Bounds on the magnetization curve of the spin-1 Heisenberg antiferromagnet on the J₁–J₂ triangular lattice, J = (1, 1/2)

Spins 1 sit on the infinite J₁–J₂ triangular lattice. Its 2D cell has one site (A), and A(1,0) is A shifted by (1,0) cells. Each cell's six bonds form two symmetry classes:
class 1, J₁ = 1: A–A(1,0), A–A(0,1), A–A(1,−1) (first neighbours, making a connected net)
class 2, J₂ = 1/2: A–A(1,1), A–A(2,−1), A–A(1,−2) (second neighbours, making separate nets)
H = Σ J Sᵢ·Sⱼ − h Σ Sᶻᵢ counts each bond once, with ħ = 1. Bound the ground-state energy per site e at every h ≥ 0, and the field h* at which all spins become polarized.

Decimal bounds and ranges are rounded outwards (lower ends down, upper ends up). Gaps come from the rounded bounds.

Let c₁, c₂ be the mean of ⟨S·S⟩ over each class, and m that of ⟨Sᶻ⟩. Then e = 3c₁ + (3/2)c₂ − hm. A piece with total spin T has Tᶻ ≤ T, so any rising line under its levels, plotted against T, is an operator inequality in Tᶻ. Averaged over the piece's symmetry copies, it holds for these means in any state. S₁, S₂, … are a piece's spins as listed, and a sum of spins shares its letter with its quantum number.

The bond A–A(1,0) has levels −2, −1, 1 at T = 0, 1, 2, so c₁ ≥ max[−2, 2m − 2, 4m − 3].
The bond A–A(1,1) likewise gives c₂ ≥ max[−2, 2m − 2, 4m − 3].
(a) On the tetrahedron {A, A(1,0), A(0,1), A(1,1)}, T = S₁+S₂+S₃+S₄ gives S₁·S₂ + S₁·S₃ + S₁·S₄ + S₂·S₃ + S₂·S₄ + S₃·S₄ = (1/2)T(T+1) − 4. Its lowest level for each T is −4, −3, −1, 2, 6 at T = 0, 1, 2, 3, 4, and Tᶻ averages to 4m. So
  5c₁ + c₂ ≥ max[−4, 4m − 4, 8m − 5, 12m − 7, 16m − 10].
(b) The tetrahedron {A, A(1,0), A(0,−1), A(−1,1)} has the levels of (a), and Tᶻ averages to 4m. So
  3c₁ + 3c₂ ≥ max[−4, 4m − 4, 8m − 5, 12m − 7, 16m − 10].

Minimizing e under these, with c₁ ≤ 1, c₂ ≤ 1 and |m| ≤ 1, gives a broken line:
h | optimal c₁, c₂ | optimal m | e ≥
0 to 3 | −2/3, −2/3 | 0 | −3
3 to 6 | −1/2, −1/2 | 1/4 | −9/4 − (1/4)h
6 to 9 | −1/6, −1/6 | 1/2 | −3/4 − (1/2)h
9 to 12 | 1/3, 1/3 | 3/4 | 3/2 − (3/4)h
above 12 | 1, 1 | 1 | 9/2 − h
As e is concave in h, and its slope is at least −1, only the corners need proof, each by a positive combination of the inequalities:
  h = 0: e = (3/8)(5c₁ + c₂) + (9/8)(c₁ + c₂) ≥ −3/2 − 3/2 = −3
  h = 3: e = (3/8)(5c₁ + c₂ − 4m) + (3/8)(3c₁ + 3c₂ − 4m) ≥ −3/2 − 3/2 = −3
  h = 6: e = (3/8)(5c₁ + c₂ − 8m) + (3/8)(3c₁ + 3c₂ − 8m) ≥ −15/8 − 15/8 = −15/4
  h = 9: e = (3/8)(5c₁ + c₂ − 12m) + (9/8)(c₁ + c₂ − 4m) ≥ −21/8 − 21/8 = −21/4
  h = 12: e = (3/8)(5c₁ + c₂ − 16m) + (3/8)(3c₁ + 3c₂ − 16m) ≥ −15/4 − 15/4 = −15/2

Trial states give upper bounds. In the cone state the spins have an azimuth advancing by 0° and 180° per cell along the axes, and one polar angle θ. So e ≤ −(3/2) sin²θ + (9/2) cos²θ − h cos θ, which is least at cos θ = (1/12)h, up to 1.
State 1 has all spins up: c₁ = 1, c₂ = 1 and m = 1, so e ≤ 9/2 − h.

The pieces are added one at a time below. Gaps are relative to 1.500, the size of the trial energy at h = 0. The last column is what the inequalities allow once e is at most the trial energy, before that is rounded.
h | e ≥ from bonds | with (a) | with (b) | e ≤ | gap | m over its saturated value
0 | −9.000 | −4.200 | −3.000 | −1.500 (cone) | 100% | ≤ 0.38
2 | −9.000 | −4.200 | −3.000 | −1.666 (cone) | 89% | ≤ 0.52
4 | −9.000 | −4.200 | −3.250 | −2.166 (cone) | 72% | ≤ 0.62
6 | −9.000 | −4.650 | −3.750 | −3.000 (cone) | 50% | ≤ 0.75
8 | −9.000 | −5.500 | −4.750 | −4.166 (cone) | 39% | 0.23 to 0.84
10 | −9.500 | −6.500 | −6.000 | −5.666 (cone) | 22% | 0.47 to 0.92

Above h = 12 the lower bound equals the polarized state's energy, so h* ≤ 12. The cone is lower than that state up to h = 12. So h* = 12 exactly.